Twelve pairs in 24 levels with a shell gap, with a coupling of finite range in energy

A grain has 24 twofold levels at ε₁, …, ε₂₄ = 0, 1, 2, 3, 4, 5, 6, 7, 8, 9, 10, 11, 16, 17, 18, 19, 20, 21, 22, 23, 24, 25, 26, 27. With b_i† creating a pair in level i and n_i = b_i†b_i = 0 or 1, H = Σ 2ε_i n_i − Σ G_ij b_i†b_j, where G_ij = 1.6 for |i − j| ≤ 3 and 0 beyond. Bound the lowest energy E of 24 electrons that are all paired (2,704,156 states).

Bounds are rounded outwards (lower ones down, upper ones up). Gaps come from the printed numbers.

The best single filling of twelve levels gives E ≤ 132 − 19.2 = 112.8. Second-order perturbation theory lowers that by 1.6²/10 + 1.6²/12 + 1.6²/12 + 1.6²/14 + … (6 terms) ≈ 1.231, to 111.569, which the bounds below show to be over E. ⟨H⟩ is linear in the positive matrix P_ij = ⟨b_i†b_j⟩ of trace 12, and a single pair's energies are ≥ −4.77, 0.15, 2.17, 4.23, …, so E ≥ 12·(−4.77) = −57.24. Yang's cap of 12·13/24 = 13/2 on P's eigenvalues gives E ≥ (13/2)·(−4.77) + (11/2)·0.15 ≥ −30.18.

Projected BCS gives E ≤ 110.745, a gain of 2.055 on the single filling, and gaps are shares of that. Minimizing ⟨H⟩ under more and more conditions that every state obeys (⪰ 0 marks a Gram matrix) gives lower bounds:
(1) P ⪰ 0, ⟨n_i⟩ ≤ 1 and Σ⟨n_i⟩ = 12 (300 moments, 0.1 s): E ≥ 14.249, gap 4696%. This optimum has |P(1,2)| = 1.00, above √((1 − ⟨n₁⟩)(1 − ⟨n₂⟩)) = √((1 − 1.00)(1 − 1.00)), which (2) forbids.
(2) Holes, ⟨b_i b_j†⟩ ⪰ 0 (300 moments, 0.2 s): E ≥ 109.520, gap 60%.
(3) Positive density matrices for all 276 sets of two levels (576 moments, 0.9 s): E ≥ 109.520, no gain to these digits.
(4) ⟨n_i n_j⟩ ⪰ 0 and Σ_j ⟨n_i n_j⟩ = 12⟨n_i⟩ (576 moments, 1 s): E ≥ 110.405, gap 17%. This optimum violates (5), with the eigenvalue −0.015 at k = 10.
(5) The 48 matrices ⟨m b_i†b_j + (1 − m) b_j b_i†⟩ ⪰ 0, with m = n_k or 1 − n_k and i, j ≠ k (576 moments, 2 s): E ≥ 110.429, gap 15%.
At (5), dropping (2) gives 110.429, (3) gives 109.582 and (4) gives 110.196.

Some of the moments at some of these optima (uncertified), beside the trial states':
optimum | (1) | (2) | (4) | (5) | projected BCS
⟨n₁⟩ | 1.00 | 1.00 | 1.00 | 1.00 | 1.00
⟨n₉⟩ | 1.00 | 0.92 | 0.98 | 0.98 | 0.99
⟨n₁₀⟩ | 1.00 | 0.82 | 0.94 | 0.95 | 0.96
⟨n₁₁⟩ | 1.00 | 0.69 | 0.90 | 0.90 | 0.91
⟨n₁₂⟩ | 0.83 | 0.62 | 0.86 | 0.85 | 0.85
⟨n₁₃⟩ | 0.10 | 0.38 | 0.14 | 0.15 | 0.15
⟨n₁₄⟩ | 0.04 | 0.31 | 0.10 | 0.10 | 0.09
⟨n₁₅⟩ | 0.01 | 0.18 | 0.06 | 0.05 | 0.04
⟨n₁₆⟩ | 0.002 | 0.08 | 0.02 | 0.02 | 0.01
P(12,1) | 0.91 | 0.0009 | 0.0001 | 0.0002 | 0.0002
P(12,11) | 0.91 | 0.35 | 0.10 | 0.11 | 0.11
P(12,13) | 0.29 | 0.44 | 0.19 | 0.22 | 0.24
P(12,14) | 0.19 | 0.40 | 0.24 | 0.22 | 0.19
P(12,24) | 0.00 | 0.001 | 0.0005 | 0.0004 | 0.0003
P's top eigenvalue | 12.00 | 2.39 | 1.38 | 1.40 | 1.35

So E is 110.429 to 110.745, with the lower bound from step (5), whose own certificate isn't printed. Other sectors are bounded by separate runs of step (5) and of the trial states. With levels 12 and 13 blocked by single electrons (energy 11 + 16) and eleven pairs in the rest, the total is 119.203 to 119.204. Breaking that pair changes the energy by 8.458 to 8.775, against 5 without interaction. With levels 11 and 13 blocked by single electrons (energy 10 + 16) and eleven pairs in the rest, the total is 119.915 to 119.918. Breaking that pair changes the energy by 9.170 to 9.489, against 6 without interaction.